Finite-size gap criteria for an AKLT chain with biaxial anisotropy

On an infinite chain with the Cartesian spin-1 states |x⟩, |y⟩, |z⟩, Ω has amplitudes ⋯A(s₁)A(s₂)⋯, where
A(x) = [[0,2], [2,0]]
A(y) = [[0,3], [−3,0]]
A(z) = [[4,0], [0,−4]]
In H = Σhᵢ, each h projects 2 adjacent sites on the kernel of their density matrix in Ω. Bound the bulk gap Δ.

All bounds are rounded outwards (lower ones down, upper ones up). The percentage width comes from the printed bounds, as does the factor after “at least”, which is rounded down.

The entries of A(s₁)A(s₂) give the 2-site states that occur in Ω:
(1,1): 4|xx⟩ − 6|xy⟩ + 6|yx⟩ − 9|yy⟩ + 16|zz⟩
(1,2): −8|xz⟩ − 12|yz⟩ + 8|zx⟩ + 12|zy⟩
(2,1): 8|xz⟩ − 12|yz⟩ − 8|zx⟩ + 12|zy⟩
(2,2): 4|xx⟩ + 6|xy⟩ − 6|yx⟩ − 9|yy⟩ + 16|zz⟩
They span 4 of 9 dimensions. Products of length 2 span all 2×2 matrices and 3 sites have exactly 4 zero-energy states. So on any longer stretch those differ only by their end indices, and Ω is the infinite chain's only one. The range of h is the orthogonal complement, spanned by these orthogonal vectors (squared norms in brackets):
φ₁ = 4|xx⟩ − |zz⟩ (17); φ₂ = 9|xx⟩ + 68|yy⟩ + 36|zz⟩ (6001)
φ₃ = |xy⟩ + |yx⟩ (2)
φ₄ = |xz⟩ + |zx⟩ (2)
φ₅ = |yz⟩ + |zy⟩ (2)

H² is H plus anticommutators, and only those of overlapping terms can be negative. Projectors obey {h₁,h₂} ≥ −c(h₁ + h₂), where c² is the largest eigenvalue x < 1 of h₁h₂. Its distinct blocks with such an x above 0, with the inner products of the unnormalized vectors:
φ₁|x⟩, φ₂|x⟩, φ₃|y⟩, φ₄|z⟩ against |x⟩φ₁, |x⟩φ₂, |y⟩φ₃, |z⟩φ₄: [[16,36,0,−1], [36,81,68,36], [0,68,1,0], [−1,36,0,1]]; (498436x − 103041)(4x − 1)(x − 1)² = 0; x = 1/4
φ₁|y⟩, φ₂|y⟩, φ₃|x⟩, φ₅|z⟩ against |y⟩φ₁, |y⟩φ₂, |x⟩φ₃, |z⟩φ₅: [[0,0,4,−1], [0,4624,9,36], [4,9,1,0], [−1,36,0,1]]; (498436x − 36481)(4x − 1)(x − 1)² = 0; x = 1/4
φ₁|z⟩, φ₂|z⟩, φ₄|x⟩, φ₅|y⟩ against |z⟩φ₁, |z⟩φ₂, |x⟩φ₄, |y⟩φ₅: [[1,−36,4,0], [−36,1296,9,68], [4,9,1,0], [0,68,0,1]]; (498436x − 25281)(4x − 1)(x − 1)² = 0; x = 1/4
φ₃|z⟩, φ₄|y⟩, φ₅|x⟩ against |z⟩φ₃, |y⟩φ₄, |x⟩φ₅: [[0,1,1], [1,0,1], [1,1,0]]; (4x − 1)²(x − 1) = 0; x = 1/4
So c ≤ 1/2: H² ≥ (1 − 2c)H just fails.

Finite-size criteria. Let εₘ be the least nonzero level of m consecutive terms. Here ε₆ ≥ 0.1418, so for weights wⱼ the translates of (Σwⱼhⱼ)² sum to at least ε₆(Σwⱼ)²H/6, by Cauchy–Schwarz. That sum counts the products of terms n apart with weight qₙ = Σwⱼwⱼ₊ₙ. Compared with q₁H², it lacks only products of commuting terms, which are ≥ 0, and h² = h bounds its excess.
Knabe's flat weights: w = (1, 1, 1, 1, 1, 1), q = (6, 5, 4, 3, 2, 1), so 5H² + H ≥ (6²/6)·0.1418H, which is empty unless ε₆ > 1/6.
Gosset and Mozgunov's j(m + 1 − j): w = (3, 5, 6, 6, 5, 3), q = (140, 126, 96, 61, 30, 9), so 126H² + 14H ≥ (28²/6)·0.1418H, and Δ ≥ 0.0359.

The transfer map E(X) = ΣA(s)XA(s)ᵀ is [[16,13], [13,16]] on X₁₁,X₂₂ and [[−16,−5], [−5,−16]] on X₁₂,X₂₁. From (x + 21)(x + 11)(x − 3)(x − 29) = 0 its top eigenvalue is λ = 29, with left eigenvector L = diag(1, 1) and right R = diag(1, 1). The next in modulus is −21, so the correlation length is 3.10.

Upper bound. Superpose, with phases zˣ = e^(ikx), the states in which site x has B in place of A, where B(x) = 0, B(y) = 3e₁₁, B(z) = 2e₁₂ − 2e₂₁ in matrix units eᵢⱼ. A term of H feels only the copies with B under it, and each φ contributes:
φ | N = ⟨φ|BA + zAB⟩ | tr(N†LNR)/‖φ‖²
φ₁ | (8−8z)e₁₂ + (8−8z)e₂₁ | 256/17 − (256/17) cos k
φ₂ | (324+288z)e₁₂ + (−288−324z)e₂₁ | 375840/6001 + (373248/6001) cos k
φ₃ | 6e₁₂ + 6ze₂₁ | 36
φ₄ | (4−4z)e₁₁ + (−4+4z)e₂₂ | 32 − 32 cos k
φ₅ | (6+6z)e₁₁ + (−6−6z)e₂₂ | 72 + 72 cos k
The sum 76844/353 + (30760/353) cos k, over λ²tr(LR) = 1682, is the energy per site: 0.07762 at k = π. Copies 0,1,2,3 sites apart overlap by 17/58, −136/841, 0.125, −0.0940, and the Fourier sum of all overlaps is the squared norm per site, 25/16. So Δ ≤ 0.0497. The single mode Σₓe^(ikx)(Oₓ − ⟨O⟩)Ω with O = |z⟩⟨y| and k = π gives 0.177. Optimizing B on 1, 2, 3, 4, 5 sites (8, 24, 72, 216, 648 parameters, 3 s) gives Δ ≤ 0.04964, 0.04948, 0.04946, 0.04946, 0.04946 at k = π.

The lower bounds from each length follow, except Knabe's, which is never positive. A semidefinite program also finds a γ for which H² − γH splits into positive m-term pieces and positive distant products, so Δ ≥ γ.
m | largest matrix | εₘ ≥ | Gosset–Mozgunov | unknowns in the program | γ | seconds
2 | 7 | 1/2 | none | 6 | none | <0.01
3 | 21 | 0.3172 | 0.0238 | 78 | 0.0380 | 0.04
4 | 61 | 0.2259 | 0.0308 | 780 | 0.0474 | 0.5
5 | 183 | 0.1740 | 0.0340 | 7260 | 0.04901 | 68
6 | 547 | 0.1418 | 0.0359 | – | not run | 0.7

So 0.04901 ≤ Δ ≤ 0.04946, a width of 0.91% of the upper bound. The level ε₆ exceeds Δ by a factor of at least 2.8.

Multiplying A(x) by t and rebuilding h gives these brackets, from γ on 4 terms and B on 4 sites:
t | correlation length | Δ
1/3 | 28.1 | 0.000586 to 0.000632
1/2 | 12.5 | 0.00297 to 0.00320
1 | 3.10 | 0.0474 to 0.0495
2 | 1.73 | 0.140 to 0.142
3 | 2.86 | 0.0524 to 0.0575